Two protons and three neutrons in the 0d5/2 shell with pairing and a quadrupole force: bounds on the lowest I = 3/2, T = 1/2 level

Two protons and three neutrons occupy one j = 5/2 orbit, a finite basis of 12 states, as in the simplest model of ²¹Ne on a ¹⁶O core. In MeV,
H = −2 n₀ − 0.66 n₁ − 0.1 n₂ + 0.41 n₃ + 0.5 n₄ − 0.36 n₅,
where n_J counts the pairs of angular momentum J = 0, …, 5 (isospin 1 for even J, 0 for odd). The pair energies are those of a quadrupole–quadrupole attraction, rounded, with a further 1 MeV of attraction for J = 0. Bound E, the lowest of the three levels with total spin I = 3/2 and isospin T = 1/2.

Bounds are rounded outwards (lower ones down, upper ones up), and the certificate's collected terms down. Gaps and percentages come from the printed numbers.

⟨H⟩ depends only on the mean n_J ≥ 0, so minimizing it under any conditions that every state obeys bounds E from below. There are 5·4/2 = 10 pairs, so E ≥ 10·(−2) = −20. Written as a sum over pairs, T² fixes Y = n₀ + n₂ + n₄ at T(T + 1)/2 + 3·5·3/8 = 6. Likewise I² fixes X = 2 n₁ + 6 n₂ + 12 n₃ + 20 n₄ + 30 n₅ at I(I + 1) + 5·3·j(j + 1) = 15/4 + 525/4 = 135. These sum rules give −11.57, at n₀ = 21/4, n₄ = 3/4 and n₅ = 4.

The square of the rank-k multipole operator (k = 2, …, 5) can't be negative. Recoupled into pairs, it is G_k = 5 + 2 Σ R_k(J) n_J ≥ 0, with R_k(J) = −6(−1)^J{5/2 5/2 J; 5/2 5/2 k} (a 6j symbol). The isovector one (k ≥ 1) is G′_k = 15 + 2 (Σ_(J even) − 3 Σ_(J odd)) R_k(J) n_J ≥ 0. The SO(5) quasi-spin Casimir gives n₀ = [(5 − v)(13 − v)/4 + t(t + 1) − 3/4]/6 at seniority v and reduced isospin t. State counting allows (v, t) = (3, 3/2), (3, 1/2) and (5, 1/2), with n₀ = 4/3, 5/6 and 0, so n₀ ≤ 4/3.

Of these 10 inequalities the minimum violates four. Each step imposes the violated one that raises the bound most. Bounds come from the unrounded minima.
1. Imposing n₀ ≤ 4/3 gives E ≥ −4.72, at n₀ = 4/3, n₁ = 13/28, n₂ = 14/3 and n₅ = 99/28. In its place, G₅ (which was −5.5) would give −7.32, G′₁ (which was −12) would give −8.46 and G₃ (which was −5.2) would give −9.17.
2. G′₁ = 15 − (70 n₀ − 186 n₁ + 46 n₂ − 66 n₃ − 10 n₄ + 150 n₅)/35 is −6.49 there. Imposing G′₁ ≥ 0 gives E ≥ −4.26, at n₀ = 4/3, n₁ ≈ 0.9710, n₂ ≈ 3.653, n₄ ≈ 1.013 and n₅ ≈ 3.029. In its place, G₅ (which was −0.32) would give −4.61.
Now all 10 hold. For a certificate, subtract the conditions with rounded multipliers, collect terms, and give all 10 pairs the lowest coefficient:
H ≥ H − 1.643 (4/3 − n₀) − 0.07031 G′₁ − 0.8868 (Y − 6) − 0.03482 (X − 135)
≥ 6.7761 − 1.1032 n₀ − 1.1033 n₁ − 1.1034 n₂ − 0.1405 n₃ − 1.1033 n₄ − 1.1033 n₅
≥ 6.7761 − 10·1.1034 ≥ −4.26.
Leaving out one group at a time, the linear program falls to −6.21 without seniority and to −4.61 without the G′_k, and can spare the even-rank G_k or the odd-rank G_k.

Trial states in this sector bound E from above. One of greatest G₂, with n_J ≈ 1.21, 1.10, 3.04, 0.43, 1.76, 2.48, gives E ≤ −3.27. The best I = 3/2, T = 1/2 vector in 33 determinants (20 ms), with n_J ≈ 1.26, 1.00, 3.02, 0.52, 1.72, 2.48, gives E ≤ −3.30. The best vector's excess of 0.96 MeV over −4.26 comes from the certificate's terms (multiplier times value in the unrounded state), led by 0.9629·0.519 for n₃ (52%), 0.07031·4.70 for G′₁ (34%) and 1.643·0.0708 for (4/3 − n₀) (12%). The other 2% is rounding and smaller terms.

For O of the form a†a†a† (T1) or a†a†a (T2), the three-body terms of O†O + OO† ≥ 0 cancel, which leaves 25 matrix conditions on the n_J, of size ≤ 6. Step 2 violates seven, above all T2 at rank 3/2 and isospin 3/2. That one implies 16 n₀ + 124 n₁ + 15 n₂ + 124 n₃ + 60 n₄ − 123 n₅ ≥ 0, where step 2 has −115, and this cut alone gives −3.95. With all 25, a minimum (uncertified) has n_J ≈ 1.33, 1.38, 2.78, 0.04, 1.88, 2.58.
conditions | E ≥ | gap | time
sum rules | −11.57 | 235% | <1 ms
linear program | −4.26 | 27% | <1 ms
+ T1 | −4.13 | 24% | 10 ms
+ T2 | −3.83 | 15% | 30 ms
Gaps to the upper bound are shares of the 3.52 MeV of binding below 0.22, the mean energy of all T = 1/2 states. So −3.83 ≤ E ≤ −3.30 MeV, with the lower bound from the T2 row, whose own certificate isn't printed.

For 5 nucleons and I = 3/2, each isospin has its own value of Y, and so its own two lower bounds and upper bound:
T | levels | linear program | + T1, T2 | E ≤
1/2 | 3 | −4.26 | −3.83 | −3.30
3/2 | 2 | −2.11 | −1.69 | −0.09
This proves that T = 1/2 lies lowest, by at least 1.61 MeV.